A Peierls distortion of the t–J model on the triangular tube at n = 2/3

Spin-½ electrons move on an infinite one-dimensional lattice with sites A, B, C, D, E and F in each cell, and the operators c are projected so that no site is doubly occupied. Each cell's bonds, with the far end's cell offset in brackets, are of two types:
  α (legs): A–D, B–E, C–F, D–A(1), E–B(1), F–C(1), with t = 1, J = 0.2
  β (rungs): A–B, A–C, B–C, D–E, D–F, E–F, with t = 0.5, J = 0.05
Each site has four bonds.

  H = Σ_bonds [−t T_ij + J(S_i·S_j − (1/4) n_i n_j)],

with T_ij = Σ_σ (c†_iσ c_jσ + h.c.), n_i = n_i↑ + n_i↓ and S_i the spin at i. There are n = 2/3 electrons per site, or 4 per cell, and e is the ground-state energy per site. A static distortion multiplies t by 1 + u on A–D, B–E and C–F, and by 1 − u on D–A(1), E–B(1) and F–C(1), at an elastic cost Ku² per site, with |u| ≤ 1. For which K does the minimum of Φ = e(u) + Ku² provably lie at u ≠ 0, and where?

Bounds on e, Φ and |u| are rounded outwards (lower ones down, upper ones up), and the limits on K down. Gaps come from the printed numbers.

Lower bounds come from Anderson's argument. In a symmetry-averaged state equivalent terms have equal means, so one cell of H − μ Σ n_i has the same mean as any cluster operator h with the same total coefficient for each type of term. That mean is at least the lowest level of h over all particle numbers. All sites are equivalent. At u ≠ 0 only the symmetries that keep the distortion count, so some types split. The coefficients are optimized on the sites A0 B0 D0 E0 A1, and then on A0 B0 C0 D0 E0 F0 A1 B1 D1 E1, there with T_ij and S_i·S_j allowed on further pairs, in 10 s a point. Sites are named by position, so B1 is site B of cell 1. Upper bounds are from matrix-product states of bond dimension up to 56. The gap between the two is given relative to the energy 0.622 that the undistorted trial state gains over uncorrelated sites, filled at random. At u = 0 these have energy −0.028.

At u = 0, with sites numbered from 1 as listed, the coefficients on five sites, at μ = 1.42, round to
  h = −2.8 T_13 − 1.94 T_24 − 1.26 T_35 − 1.22 T_12 − 1.78 T_34 + 0.43 S_1·S_3 + 0.38 S_2·S_4 + 0.39 S_3·S_5 + 0.04 S_1·S_2 + 0.26 S_3·S_4 − 0.26 n_1 n_3 − 0.6 n_2 n_4 + 0.56 n_3 n_5 − 0.18 n_1 n_2 + 0.105 n_3 n_4 − 1.78 n_1 − 1.17 n_2 − 3.35 n_3 − 1.48 n_4 − 0.74 n_5.
With 0, 1, 2, … electrons the lowest levels are about 0.00, −6.44, −9.99, −10.789, −10.785, −9.61. The proved minimum gives e ≥ [−10.7893 + 1.42 × 4]/6 ≥ −0.852.

At u = 0.5, the coefficients on five sites, at μ = 1.35, round to
  h = −2.78 T_13 − 1.72 T_24 − 1.5 T_35 − 1.15 T_12 − 1.85 T_34 + 0.15 S_1·S_3 + 0.45 S_2·S_4 + 0.6 S_3·S_5 + 0.17 S_1·S_2 + 0.13 S_3·S_4 + 0.26 n_1 n_3 − 0.41 n_2 n_4 − 0.15 n_3 n_5 − 0.215 n_1 n_2 + 0.14 n_3 n_4 − 2.11 n_1 − 1.06 n_2 − 3.27 n_3 − 1.54 n_4 − 0.12 n_5.
The levels are about 0.00, −6.49, −9.82, −10.517, −10.519, −9.29. The proved minimum gives e ≥ [−10.5195 + 1.35 × 4]/6 ≥ −0.854. A separate certificate, not shown, has less rounded coefficients, and its own minimum over all particle numbers gives −0.853.

The table's other lower bounds, including all those on 10 sites, come from separate certificates that are not shown. Unless stated otherwise, what follows uses the better lower bound in each row.
u | lower bound, 5 sites | lower bound, 10 sites | upper bound | gap
0 | −0.852 | −0.734 | −0.650 | 14%
0.1 | −0.864 | −0.736 | – | –
0.2 | −0.859 | −0.737 | −0.668 | 11%
0.3 | −0.855 | −0.741 | −0.683 | 9.3%
0.4 | −0.853 | −0.747 | −0.701 | 7.4%
0.5 | −0.853 | −0.757 | −0.721 | 5.8%
0.6 | −0.856 | −0.770 | −0.744 | 4.2%
0.8 | −0.868 | −0.810 | −0.798 | 1.9%
1 | −0.919 | −0.867 | – | –

The lattice distorts if some trial state has Φ below the lower bound at u = 0:
  u = 0.2: −0.668 is too high
  u = 0.3: −0.683 is too high
  u = 0.4: −0.701 is too high
  u = 0.5: −0.721 is too high
  u = 0.6: (−0.734 + 0.744)/0.6² proves it for K < 0.027
  u = 0.8: (−0.734 + 0.798)/0.8² proves it for K < 0.100
So u ≠ 0 for every K < 0.100. The bound from five sites would prove nothing. If the trial energy at u = 0 were exact, the limit would be 0.450.

A symmetry reverses u, and e is concave in u since H is linear in it. So between grid points e lies above the chords of the lower bounds. At K = 0.08 the best trial state has Φ ≤ −0.798 + 0.08 × 0.8² ≤ −0.746.
range of u | slope of the chord | Φ is at least | verdict
0 to 0.1 | −0.02 | −0.736 | excluded
0.1 to 0.2 | −0.01 | −0.736 | excluded
0.2 to 0.3 | −0.04 | −0.734 | excluded
0.3 to 0.4 | −0.06 | −0.735 | excluded
0.4 to 0.5 | −0.1 | −0.737 | excluded
0.5 to 0.6 | −0.13 | −0.742 | excluded
0.6 to 0.8 | −0.2 | −0.759 | possible
0.8 to 1 | −0.285 | −0.787 | possible
Solving for the crossings, and rounding outwards, leaves 0.64 ≤ |u| ≤ 1.

At K = 0.055, u = 0.8 gives Φ ≤ −0.762, which leaves 0.69 ≤ |u| ≤ 1. At K = 0.2, u = 0.6 gives Φ ≤ −0.672, which leaves |u| ≤ 0.96. At K = 0.5, u = 0 gives Φ ≤ −0.650, which leaves |u| ≤ 0.46.